Bounds on the pair-binding energy of an open chain of 5 sites in the attractive Hubbard model

The five sites have one orbital each, and the four bonds are 1–2–3–4–5. The Hamiltonian is H = −t Σ hᵢⱼ + U Σ nᵢ↑nᵢ↓, where hᵢⱼ = Σσ (c†ᵢσ cⱼσ + h.c.) hops along a bond. Here t = 1 and U = −2, so energies are in units of t.

E(N) is the lowest energy of this finite lattice model with N electrons and any spin. We bound Δ = E(6) + E(4) − 2E(5).

Bounds are rounded outwards (lower ones down, upper ones up). Differences and percentages come from the printed numbers.

The one-electron levels are ±1.732, ±1 and 0, so five free electrons leave an open shell, with one in the orbital at 0. Site by site, the frontier orbital is (0.58, 0, −0.58, 0, 0.58) at 0. The graph is bipartite, so particle–hole symmetry gives E(6) = E(4) − 2.

energy | N = 4 | N = 5 | N = 6 | second difference
free electrons | −5.464 | −5.464 | −5.464 | 0.000
least interaction energy | −4 | −4 | −6 | −2
best determinant found (upper bounds) | −7.249 | −7.823 | −9.249 | −0.852
numerical eigenvector (upper bounds) | −7.554 | −8.166 | −9.554 | −0.776

The numerical eigenvectors have spins 0, 1/2 and 0. To prove Δ < 0, a lower bound on E(5) must exceed the mean of its neighbours' upper bounds, −8.554. For each N we minimize ⟨H⟩ over moments for which ⟨A†B⟩ is a positive semidefinite matrix and ⟨A†(Σnᵢ − N)⟩ = 0, averaging over the symmetry (1↔5, 2↔4), and verify the dual solution in interval arithmetic. For N = 5 every multiplet has a member with total Sᶻ = ½, so that is fixed too. At odd N, operators that lead to an impossible sector are set to annihilate the state. Rung 0 draws A and B from 1, cᵢσ, nᵢ, nᵢ↑nᵢ↓, cᵢ↑cᵢ↓ and the spins Sᵢ, and each later rung adds a family, all together with adjoints, spin-rotated images and i ↔ j.

rung | added | most moments | seconds | E(4) ≥ | E(5) ≥ | E(6) ≥ | Δ ≥ | Δ ≤
0 | – | 52 | 0.1 | −9.465 | −9.465 | −11.465 | −4.598 | 1.822
1 | nᵢ↓cᵢ↑ on the 5 sites | 68 | 0.1 | −7.688 | −8.326 | −9.688 | −1.044 | −0.456
2 | c†ⱼ↓cᵢ↑cᵢ↓ on the 4 bonds | 104 | 0.1 | −7.649 | −8.251 | −9.649 | −0.966 | −0.606
3 | nᵢcⱼ↑ on the 4 bonds | 152 | 0.1 | −7.580 | −8.212 | −9.580 | −0.828 | −0.684
4 | c†ᵢσ cⱼσ′ and cᵢσ cⱼσ′ on the 4 bonds | 198 | 0.2 | −7.578 | −8.206 | −9.578 | −0.824 | −0.696
5 | c†ₖ↓cᵢ↑cᵢ↓ on the 3 pairs i, k two bonds apart | 232 | 0.3 | −7.570 | −8.194 | −9.570 | −0.808 | −0.720
6 | nᵢcₖ↑ on the 3 pairs i, k two bonds apart | 265 | 0.5 | −7.563 | −8.188 | −9.563 | −0.794 | −0.732
7 | Sᶻᵢcⱼ↑ + S⁻ᵢcⱼ↓ on the 4 bonds | 336 | 0.6 | −7.557 | −8.173 | −9.557 | −0.782 | −0.762
8 | the spin-½ parts of c†cc, one factor per site, on the 3 connected triples | 471 | 1.4 | −7.555 | −8.168 | −9.555 | −0.778 | −0.772

Rung 1 is the first to prove Δ < 0, so no chemical potential makes N = 5 the ground state. Moving one electron between two separate copies that hold 5 each lowers their total energy by 0.772 to 0.778. Rung 3 shows that the determinants' −0.852 is too low. The last brackets on the three energies are 0.001, 0.002 and 0.001 wide, which makes that on Δ 0.006 wide, or 0.77% of the trial states' |Δ|.

Rung 8 gives these bounds when it is told less about the sector. With only the mean number fixed, it admits an equal mixture of 4 and 6 electrons, so no list of operators could prove Δ < 0.

rung 8 with | E(4) ≥ | E(5) ≥ | E(6) ≥ | Δ ≥ | Δ ≤
no condition on Sᶻ | −7.555 | −8.337 | −9.555 | −0.778 | −0.434
only ⟨Σnᵢ⟩ = N | −7.555 | −8.563 | −9.555 | −0.778 | 0.018

These are some of the last rung's uncertified moments, with the symmetry-averaged trial states' in brackets.

moment | N = 4 | N = 5 | N = 6
⟨n₁⟩ | 0.578 (0.578) | 1.000 (1.000) | 1.422 (1.422)
⟨n₂⟩ | 1.132 (1.132) | 1.000 (1.000) | 0.868 (0.868)
⟨n₃⟩ | 0.580 (0.580) | 1.000 (1.000) | 1.420 (1.420)
Σ⟨nᵢ↑nᵢ↓⟩ | 1.256 (1.256) | 1.515 (1.513) | 2.256 (2.256)

Around other electron numbers, rung 8 gives:

N | E(N) ≥ | E(N) ≤ | Δ ≥ | trial Δ | Δ ≤
2 | −4.226 | −4.225 | – | – | –
3 | −5.525 | −5.524 | −0.733 | −0.731 | −0.729
4 | −7.555 | −7.554 | 1.415 | 1.418 | 1.420
5 | −8.168 | −8.166 | −0.778 | −0.776 | −0.772
6 | −9.555 | −9.554 | 1.415 | 1.418 | 1.420
7 | −9.525 | −9.524 | −0.733 | −0.731 | −0.729
8 | −10.226 | −10.225 | – | – | –